How many s, p, d, f and g electrons does Th¹⁰⁺ have?

The thorium ion Th¹⁰⁺ has 80 electrons and a fixed nucleus, with H = Σᵢ(−½∇ᵢ² − 90/rᵢ) + W (continuum, nonrelativistic, atomic units), where W sums 1/rᵢⱼ over 3160 pairs. Let n count the electrons with orbital angular momentum l. Bound ⟨n⟩ in an exact ground state, of energy E.

Bounds are rounded outwards (lower ones down, upper ones up). The gap and percentages come from the printed numbers.

The Hartree–Fock determinant [Xe] 4f¹⁴ 5d¹⁰ 6s² ¹S gives E ≤ −24337. So for any number t, a lower bound L on H + tn gives, in the ground state, t⟨n⟩ ≥ L − E ≥ L + 24337. Smearing the 80 electrons to Gaussians of width s lowers their repulsion, and their difference from a screening charge (charges q shaped like exp(−r²/a²)) has a positive Coulomb energy. Dropping that square gives Onsager's inequality W ≥ Σᵢu(rᵢ) − D, with u(r) = maxₛ[Σq erf(r/√(a² + s²))/r − 1/(√(2π)s)] and D = ΣΣqq′/√(π(a² + a′²)). That leaves independent electrons, whose lowest levels we add up. At t = 0, (q, a) = (3.6, 0.023), (14, 0.083), (34.1, 0.25), (27.8, 0.69) gives D ≤ 8979.37 (the unrounded sum of self-energies near 225, 942, 1856, 447 and cross terms near 660, 552, 164, 2045, 632, 1458). At a few radii, with one term for each Gaussian and the smeared electron's self-energy last, adding the terms as rounded:

r | best s | u(r) | screened charge 90 − ru
0.01 | 0.012 | 149 + 187 + 154 + 45 − 33 = 502 | 85.0
0.03 | 0.017 | 103 + 179 + 153 + 45 − 23 = 457 | 76.3
0.1 | 0.036 | 36.0 + 123.5 + 144.7 + 45.1 − 11.1 = 338.2 | 56.2
0.3 | 0.084 | 12.0 + 46.7 + 101.4 + 42.5 − 4.7 = 197.9 | 30.6
1 | 0.31 | 3.60 + 14.00 + 34.09 + 26.09 − 1.29 = 76.49 | 13.5
3 | 1.2 | 1.20 + 4.66 + 11.36 + 9.25 − 0.33 = 26.14 | 11.6

Lower bounds on the filled levels of −½∇² − 90/r + u are 1s² −3562.71, 2s² −624.93, 2p⁶ −606.18, 3s² −162.22, 3p⁶ −152.70, 3d¹⁰ −134.45, 4s² −45.37, 4p⁶ −40.91, 4d¹⁰ −32.48, 4f¹⁴ −20.76, 5s² −14.21, 5p⁶ −12.44, 5d¹⁰ −9.31, 6s² −6.13, so E ≥ −15757.56 − 8979.37 ≥ −24737. That gap, 400 or 1.6% of the upper bound's size, gets divided by t, so t can't be small, while a large t distorts the atom.

The term tn shifts every level of one l by t, so t > 0 bounds the count from below and t < 0 from above. Each time the screening is refitted and the levels are refilled. An l that the determinant leaves empty is only lowered. The table has the best t tried from a round series, and, if that gives information, a smaller and a larger one.

l | t | L | count
s | 100 | −24039 | ≥ 2.9
s | 200 | −23519 | ≥ 4.0
s | 500 | −22319 | ≥ 4.0
s | −20 | −25081 | ≤ 37.2
s | −50 | −25977 | ≤ 32.8
s | −100 | −28144 | ≤ 38.1
p | 70 | −23632 | ≥ 10.0
p | 150 | −22672 | ≥ 11.1
p | 300 | −21708 | ≥ 8.7
p | −20 | −25399 | ≤ 53.1
p | −50 | −26718 | ≤ 47.7
p | −100 | −29619 | ≤ 52.9
d | 70 | −23689 | ≥ 9.2
d | 150 | −22898 | ≥ 9.5
d | 300 | −22807 | ≥ 5.1
d | −20 | −25458 | ≤ 56.1
d | −50 | −26918 | ≤ 51.7
d | −100 | −29870 | ≤ 55.4
f | 3000 | −24416 | ≥ −0.1 (no information)
f | −20 | −25298 | ≤ 48.1
f | −50 | −26443 | ≤ 42.2
f | −100 | −28979 | ≤ 46.5
g | −15 | −24865 | ≤ 35.2
g | −30 | −25188 | ≤ 28.4
g | −70 | −26687 | ≤ 33.6

With the p levels raised by 150, (q, a) = (3, 0.021), (12.4, 0.075), (30.7, 0.22), (33.3, 0.69) gives D ≤ 8623.76 and, per electron, the lower bounds 1s² −3571.45, 2s² −632.09, 2p⁶ −463.68, 3s² −168.36, 3d¹⁰ −140.83, 4s² −49.94, 4d¹⁰ −37.09, 4f¹⁴ −25.50, 5s² −15.91, 5d¹⁰ −10.71, 3p⁶ −8.96, 5f¹⁴ −6.63, so H + tn ≥ −14047.46 − 8623.76 ≥ −22672. Compared with t = 0, the filling has 14 more in 5f, with 6 fewer in 4p, 6 fewer in 5p and 2 fewer in 6s. Hence the p count is ≥ (−22672 + 24337)/150 ≥ 11.1.

With the d levels raised by 150, (q, a) = (3.7, 0.023), (11.3, 0.08), (28.4, 0.22), (35.8, 0.74) gives D ≤ 7978.67 and, per electron, the lower bounds 1s² −3588.59, 2s² −649.36, 2p⁶ −631.23, 3s² −180.48, 3p⁶ −171.42, 4s² −57.08, 4p⁶ −52.73, 4f¹⁴ −33.36, 5s² −19.05, 5p⁶ −17.11, 5f¹⁴ −9.06, 6s² −7.50, 6p⁶ −6.75, 5g¹⁰ −4.51, so H + tn ≥ −14918.54 − 7978.67 ≥ −22898. Compared with t = 0, the filling has 14 more in 5f, 10 more in 5g and 6 more in 6p, with 10 fewer in 3d, 10 fewer in 4d and 10 fewer in 5d. Hence the d count is ≥ (−22898 + 24337)/150 ≥ 9.5.

With the g levels lowered by 30, (q, a) = (4.4, 0.026), (17.4, 0.097), (34.9, 0.31), (22.2, 1.1) gives D ≤ 8075.08 and, per electron, the lower bounds 1s² −3581.01, 2s² −641.85, 2p⁶ −623.04, 3s² −177.92, 3p⁶ −168.47, 3d¹⁰ −150.52, 4s² −56.86, 4p⁶ −52.44, 4d¹⁰ −44.21, 5g¹⁸ −36.41, 6g¹⁶ −33.20, so H + tn ≥ −17112.86 − 8075.08 ≥ −25188. Compared with t = 0, the filling has 18 more in 5g and 16 more in 6g, with 14 fewer in 4f, 2 fewer in 5s, 6 fewer in 5p, 10 fewer in 5d and 2 fewer in 6s. Hence the g count is ≤ (−25188 + 24337)/(−30) ≤ 28.4.

Taking the best rows, and that each count lies between 0 and 80:

l | determinant | certified
s | 2 + 2 + 2 + 2 + 2 + 2 | 4.0 to 32.8
p | 6 + 6 + 6 + 6 | 11.1 to 47.7
d | 10 + 10 + 10 | 9.5 to 51.7
f | 14 | 0.0 to 42.2
g | 0 | 0.0 to 28.4

The lower bounds account for 24.6 of the 80 electrons, or 31%. The table shows a positive mean count for s, p and d, and leaves that open for f and g.